Ground state of 29 particles with the logarithmic repulsion −ln r in a 2D Mexican-hat trap

29 identical classical particles move in 2 dimensions, each with the energy U = ρ⁴/4 − ρ²/2 at distance ρ from the centre. Each of the 406 pairs adds v = −ln r, with r the straight-line distance. Enclose the lowest energy E₀ over all configurations.

Bounds are rounded outwards (lower ones down, upper ones up). Gaps come from the printed bounds.

The tangent in r² at r = 2.98 gives v ≥ −0.59193 − 0.056304r² (rounded outwards). As Σ_pairs r² ≤ 29 Σρ², each particle is left with U − 1.632816ρ² ≥ −4.549, and E₀ ≥ −372.3. A regular 29-gon at ρ = 2.07 has the distances 0.448, 0.89, 1.322, 1.738, 2.134, 2.505, 2.847, 3.155, 3.427, 3.658, 3.846, 3.989, 4.085, 4.134. Unrounded, they give v = 0.8038, 0.1166, −0.2791, −0.5529, −0.7582, −0.9185, −1.046, −1.149, −1.232, −1.297, −1.347, −1.384, −1.407, −1.419, with U = 2.44764, so E₀ ≤ −273.22.

The best of 600 numerical descents (one mirror line), with its particles grouped by ρ, and with distances and energies from the unrounded positions:
particles | ρ | azimuths φ (°) | nearest r | ΣU | Σv within
8 | 1.57 to 1.58 | 25 70 114 160 204 249 295 339 | 0.65 to 0.68 | 2.4348 | −21.0819
21 | 2.13 to 2.22 | 0 16 35 51 68 86 102 120 137 153 172 188 206 223 239 258 274 291 309 325 343 | 0.61 to 0.65 | 69.0947 | −195.8386
Pairs between rows add −131.2416. The total, verified and rounded up, gives E₀ ≤ −276.632.

Let K(x, x′) = Σ_m K_m(ρ, ρ′) cos m(φ − φ′). If each K_m is a positive semidefinite form in a few functions of ρ, then Σ_ij K, with i = j included, is a sum of squares. Subtracting it and sharing the one-body terms among the pairs gives E₀ ≥ 406 min [v − 2K(x, x′) + W(x) + W(x′)] with W = [U − K(x, x)]/28. With functions adapted to the trial configuration above, a semidefinite program picks K at sampled positions, and the minimum is then bounded rigorously on small cells, and far out by the growth of U. Its dual, the relaxed optimum, is a pair distribution that no configuration need have. The table gives its (uncertified) particle count and mean ρ in zones cut midway between the rows above. Gaps are relative to 29a|v′(a)| = 29.0, with a = 0.627 the median nearest distance.
functions for m = 0, 1, … | relaxed optimum | lower bound | gap | seconds
3 2 2 1 1 1 | 1.06 at 1.13, 27.94 at 2.1 | −291.7 | 52% | 7.9
5 3 3 2 2 1 1 1 1 | 3.96 at 1.55, 25.04 at 2.12 | −281.39 | 16% | 6.8
6 5 4 4 3 3 3 2 2 1 1 1 1 | 6.8 at 1.58, 22.2 at 2.16 | −277.584 | 3.3% | 9.3
8 7 6 6 5 5 5 4 4 3 3 3 2 2 2 1 1 1 1 | 8.17 at 1.6, 20.83 at 2.18 | −276.773 | 0.49% | 33
11 9 9 8 8 7 7 6 6 6 5 5 5 4 4 4 3 3 3 2 2 2 1 1 1 1 | 8.27 at 1.59, 20.73 at 2.19 | −276.703 | 0.24% | 73

A harmonic costs nothing on a thin ring where its own sum vanishes. On the trial's largest row, the unrounded angles give Σ_ij cos m(φ − φ′) = 0.0002, 0.0006, 0.005, 9×10⁻⁵, 0.03, 0.0003, 0.0004, 1.01, 0.0003, 0.004, 0.003, 0.002, 2.44, 0.003 for m = 1 to 14. Most of the best kernel's gap of 0.071 is lost in passing from sampled positions to whole cells.

The number n of particles with ρ < 1.875 is 8 in the trial and 8.27 in the best kernel's relaxed optimum. Once n is fixed, pairs with two, one or no particles there can have separate minima. For n = 8 a new kernel gives 28 × (−0.68221) + 168 × (−0.681807) + 210 × (−0.681121) ≥ −276.681. One more kernel is made for n = 0 to 7 together and one for n = 9 to 29 together (285 s in all), and each n takes the best bound from any kernel, the earlier ones included:
n | E, at least
0 to 5 | −276.527
6 | −276.591
7 | −276.657
8 | −276.681
9 | −276.673
10 | −276.643
11 to 29 | −276.613
Bounds above −276.632 rule out all but n = 7 to 10 for a ground state. In all, −276.681 ≤ E₀ ≤ −276.632, a gap of 0.17% against the tangent's 330%.